Barta's bound for the XXZ model on a 10-site fragment of the face-centred cubic lattice

For 10 spins 1/2, H = Σ (−SᵢˣSⱼˣ − SᵢʸSⱼʸ + SᵢᶻSⱼᶻ) over 15 bonds: 1–2, 2–3, 2–5, 2–6, 3–5, 3–6, 4–7, 5–6, 5–8, 7–8, 7–9, 7–10, 8–9, 8–10, 9–10. Bound the lowest energy E with total Sᶻ = 0, and the step from E to the lowest energy with Sᶻ = 1.

Bounds are rounded outwards (lower ones down, upper ones up) unless marked “about”. Errors and the step's range come from the printed bounds.

Every exchange element is −1/2, though the graph has odd loops, so E ≥ min Hψ/ψ for any ψ > 0 on the 252 configurations with 5 spins down. If a counts antiparallel bonds, ψ = 1 has Hψ/ψ = 3.75 − a. As a is at most 11 and averages 15×2×5×5/(10×9) = 25/3, −7.25 ≤ E ≤ −4.583.

Take ψ = tᵃ with t = 1.29. Exchanging an antiparallel bond's spins adds −½t^(the change in a) to the diagonal energy. The worst configuration at each a:
a | configurations | down spins of the worst | Hψ/ψ
11 | 10 | {1,3,5,7,9} | −1.75 − ½(2 + 6t⁻¹ + 3t⁻²) ≥ −5.977
10 | 44 | {1,3,5,7,8} | −1.25 − ½(3t + 2 + 5t⁻¹) ≥ −6.123
9 | 82 | {1,2,3,7,9} | −0.75 − ½(t² + 3t + 3 + 2t⁻¹) ≥ −5.793
8 | 60 | {3,4,5,7,8} | −0.25 − ½(t² + 6t + 1) ≥ −5.453
7 | 28 | {1,2,3,4,7} | 0.25 − ½(2t² + 4t + 1) ≥ −4.495
6 | 12 | {1,2,3,5,8} | 0.75 − ½(t² + 4t + 1) ≥ −3.163
5 | 8 | {1…5} | 1.25 − ½(t⁴ + t³ + t + 1 + t⁻¹) ≥ −2.741
4 | 4 | {1,2,3,4,6} | 1.75 − ½(t³ + t² + 2t) ≥ −1.446
3 | 2 | {2…6} | 2.25 − ½(t⁶ + 2t³) ≥ −2.201
1 | 2 | {1,2,3,5,6} | 3.25 − ½(t⁶) ≥ 0.945
So E ≥ −6.123.

For comparison, H is half the sum of the stars of 1, 3 and 4 bonds around every site, with the minima −(1 + 2)/4, −(3 + 2)/4 and −(4 + 2)/4, so E ≥ ½(−2×0.75 − 4×1.25 − 4×1.5) = −6.25.

The eigenvector certifies −5.51687 ≤ E ≤ −5.51686. Barta's and Rayleigh's bounds, each optimized, with parameters counted after symmetry and errors relative to that upper end:
  tᵃ (1 parameter): −6.123 (11%) and −5.413 (1.9%)
  a factor per bond (6 parameters): −5.703 (3.4%) and −5.493 (0.43%)
  + pairs at distance 2 (10 parameters): −5.666 (2.7%) and −5.5114 (0.099%)
  + all pairs (13 parameters): −5.591 (1.3%) and −5.5145 (0.043%)
Rayleigh's best t is about 1.532, and at its unrounded value Barta's bound is about −7.8.

With 4 spins down, such functions give [−5.484, −5.41513]. So by them alone the step lies between −5.484 + 5.5145 = 0.0305 and −5.41513 + 5.591 = 0.17587. That sector's eigenvector certifies [−5.41572, −5.41571], and the two eigenvectors narrow the difference to [0.10114, 0.10116].